The least kinetic energy at given moments

(a) A state of a linear rotor has ⟨c⟩ = 11/26, ⟨c²⟩ = 50/91, ⟨c³⟩ = 51/182, ⟨c⁴⟩ = 107/273, ⟨c⁵⟩ = 115/546 and ⟨c⁶⟩ = 920/3003, where c = cos θ and θ is the angle from a pole. Bound the least possible value T of ‖∇ψ‖² for such a state, with ‖ψ‖ = 1.
(b) As in (a), with ⟨c⟩ = 44/67, ⟨c²⟩ = 263/469, ⟨c³⟩ = 204/469, ⟨c⁴⟩ = 563/1407, ⟨c⁵⟩ = 460/1407 and ⟨c⁶⟩ = 4835/15477.
(c) As in (a), with ⟨c⟩ = 33/46, ⟨c²⟩ = 4/7, ⟨c³⟩ = 153/322, ⟨c⁴⟩ = 197/483, ⟨c⁵⟩ = 5/14 and ⟨c⁶⟩ = 1690/5313.

Bounds are rounded outwards (lower ones down, upper ones up). Gaps and percentages come from the rounded numbers as printed.

(a) Every real W(θ) gives T ≥ ⟨div W − W²⟩, where div W = W′ + W cot θ. For W = ΣaᵢWᵢ that is a·b − a·Ma, with bᵢ = ⟨div Wᵢ⟩ and Mᵢⱼ = ⟨WᵢWⱼ⟩, and it is largest at Ma = b/2.

Take W₁ = sin θ:
  b₁ = ⟨2c⟩ = 11/13
  M₁₁ = ⟨−c² + 1⟩ = −50/91 + 1 = 41/91
The best field is W = (77/82) sin θ, so T ≥ ((77/82)·(11/13))/2 = 847/2132 > 0.3972.

Add W₂ = c sin θ:
  b₂ = ⟨3c² − 1⟩ = 150/91 − 1 = 59/91
  M₁₂ = ⟨−c³ + c⟩ = −51/182 + 11/26 = 1/7
  M₂₂ = ⟨−c⁴ + c²⟩ = −107/273 + 50/91 = 43/273
The best field is W = (2127c/1256 + 505/1256) sin θ, so T ≥ ((505/1256)·(11/13) + (2127/1256)·(59/91))/2 > 0.7190.

Add W₃ = c² sin θ:
  b₃ = ⟨4c³ − 2c⟩ = 102/91 − 11/13 = 25/91
  M₁₃ = ⟨−c⁴ + c²⟩ = −107/273 + 50/91 = 43/273
  M₂₃ = ⟨−c⁵ + c³⟩ = −115/546 + 51/182 = 19/273
  M₃₃ = ⟨−c⁶ + c⁴⟩ = −920/3003 + 107/273 = 257/3003
The best field is W = (−123981c²/76588 + 37854c/19147 + 67251/76588) sin θ, so T ≥ ((67251/76588)·(11/13) + (37854/19147)·(59/91) − (123981/76588)·(25/91))/2 > 0.7900.

The given moments are those of ψ = 1 + c + 2c², as follows from ⟨cⁿ⁺²⟩/⟨cⁿ⟩ = (n + 1)/(n + 3) and odd moments vanishing on the bare measure. In those averages
  norm = ⟨4c⁴ + 4c³ + 5c² + 2c + 1⟩ = 4/5 + 5/3 + 1 = 52/15
  kinetic = ⟨−16c⁴ − 8c³ + 15c² + 8c + 1⟩ = −16/5 + 5 + 1 = 14/5
so T ≤ (14/5)/(52/15) = 21/26 < 0.8077.

So 0.7900 ≤ T ≤ 0.8077, a gap of 2.2% of the upper bound. The successive lower bounds 0.3972, 0.7190 and 0.7900 reach 49%, 89% and 97.8% of it.

(b) Take W₁ = sin θ:
  b₁ = ⟨2c⟩ = 88/67
  M₁₁ = ⟨−c² + 1⟩ = −263/469 + 1 = 206/469
The best field is W = (154/103) sin θ, so T ≥ ((154/103)·(88/67))/2 = 6776/6901 > 0.9818.

Add W₂ = c sin θ:
  b₂ = ⟨3c² − 1⟩ = 789/469 − 1 = 320/469
  M₁₂ = ⟨−c³ + c⟩ = −204/469 + 44/67 = 104/469
  M₂₂ = ⟨−c⁴ + c²⟩ = −563/1407 + 263/469 = 226/1407
The best field is W = (696c/3527 + 4922/3527) sin θ, so T ≥ ((4922/3527)·(88/67) + (696/3527)·(320/469))/2 > 0.9837.

Add W₃ = c² sin θ:
  b₃ = ⟨4c³ − 2c⟩ = 816/469 − 88/67 = 200/469
  M₁₃ = ⟨−c⁴ + c²⟩ = −563/1407 + 263/469 = 226/1407
  M₂₃ = ⟨−c⁵ + c³⟩ = −460/1407 + 204/469 = 152/1407
  M₃₃ = ⟨−c⁶ + c⁴⟩ = −4835/15477 + 563/1407 = 194/2211
The best field is W = (−330132c²/144253 + 211176c/144253 + 229794/144253) sin θ, so T ≥ ((229794/144253)·(88/67) + (211176/144253)·(320/469) − (330132/144253)·(200/469))/2 > 1.0575.

The given moments are those of ψ = 1 + 2c + 2c², as follows from ⟨cⁿ⁺²⟩/⟨cⁿ⟩ = (n + 1)/(n + 3) and odd moments vanishing on the bare measure. In those averages
  norm = ⟨4c⁴ + 8c³ + 8c² + 4c + 1⟩ = 4/5 + 8/3 + 1 = 67/15
  kinetic = ⟨−16c⁴ − 16c³ + 12c² + 16c + 4⟩ = −16/5 + 4 + 4 = 24/5
so T ≤ (24/5)/(67/15) = 72/67 < 1.0747.

So 1.0575 ≤ T ≤ 1.0747, a gap of 1.6% of the upper bound. The successive lower bounds 0.9818, 0.9837 and 1.0575 reach 91.4%, 91.5% and 98.4% of it.

(c) Take W₁ = sin θ:
  b₁ = ⟨2c⟩ = 33/23
  M₁₁ = ⟨−c² + 1⟩ = −4/7 + 1 = 3/7
The best field is W = (77/46) sin θ, so T ≥ ((77/46)·(33/23))/2 = 2541/2116 > 1.2008.

Add W₂ = c sin θ:
  b₂ = ⟨3c² − 1⟩ = 12/7 − 1 = 5/7
  M₁₂ = ⟨−c³ + c⟩ = −153/322 + 33/46 = 39/161
  M₂₂ = ⟨−c⁴ + c²⟩ = −197/483 + 4/7 = 79/483
The best field is W = (799/296 − 537c/296) sin θ, so T ≥ ((799/296)·(33/23) − (537/296)·(5/7))/2 = 61407/47656 > 1.2885.

Add W₃ = c² sin θ:
  b₃ = ⟨4c³ − 2c⟩ = 306/161 − 33/23 = 75/161
  M₁₃ = ⟨−c⁴ + c²⟩ = −197/483 + 4/7 = 79/483
  M₂₃ = ⟨−c⁵ + c³⟩ = −5/14 + 153/322 = 19/161
  M₃₃ = ⟨−c⁶ + c⁴⟩ = −1690/5313 + 197/483 = 159/1771
The best field is W = (19503c²/10012 − 9219c/2503 + 30159/10012) sin θ, so T ≥ ((30159/10012)·(33/23) − (9219/2503)·(5/7) + (19503/10012)·(75/161))/2 = 91059/70084 > 1.2992.

The given moments are those of ψ = 1 + 3c + 2c², as follows from ⟨cⁿ⁺²⟩/⟨cⁿ⟩ = (n + 1)/(n + 3) and odd moments vanishing on the bare measure. In those averages
  norm = ⟨4c⁴ + 12c³ + 13c² + 6c + 1⟩ = 4/5 + 13/3 + 1 = 92/15
  kinetic = ⟨−16c⁴ − 24c³ + 7c² + 24c + 9⟩ = −16/5 + 7/3 + 9 = 122/15
so T ≤ (122/15)/(92/15) = 61/46 < 1.3261.

So 1.2992 ≤ T ≤ 1.3261, a gap of 2.0% of the upper bound. The successive lower bounds 1.2008, 1.2885 and 1.2992 reach 90.6%, 97.2% and 98.0% of it.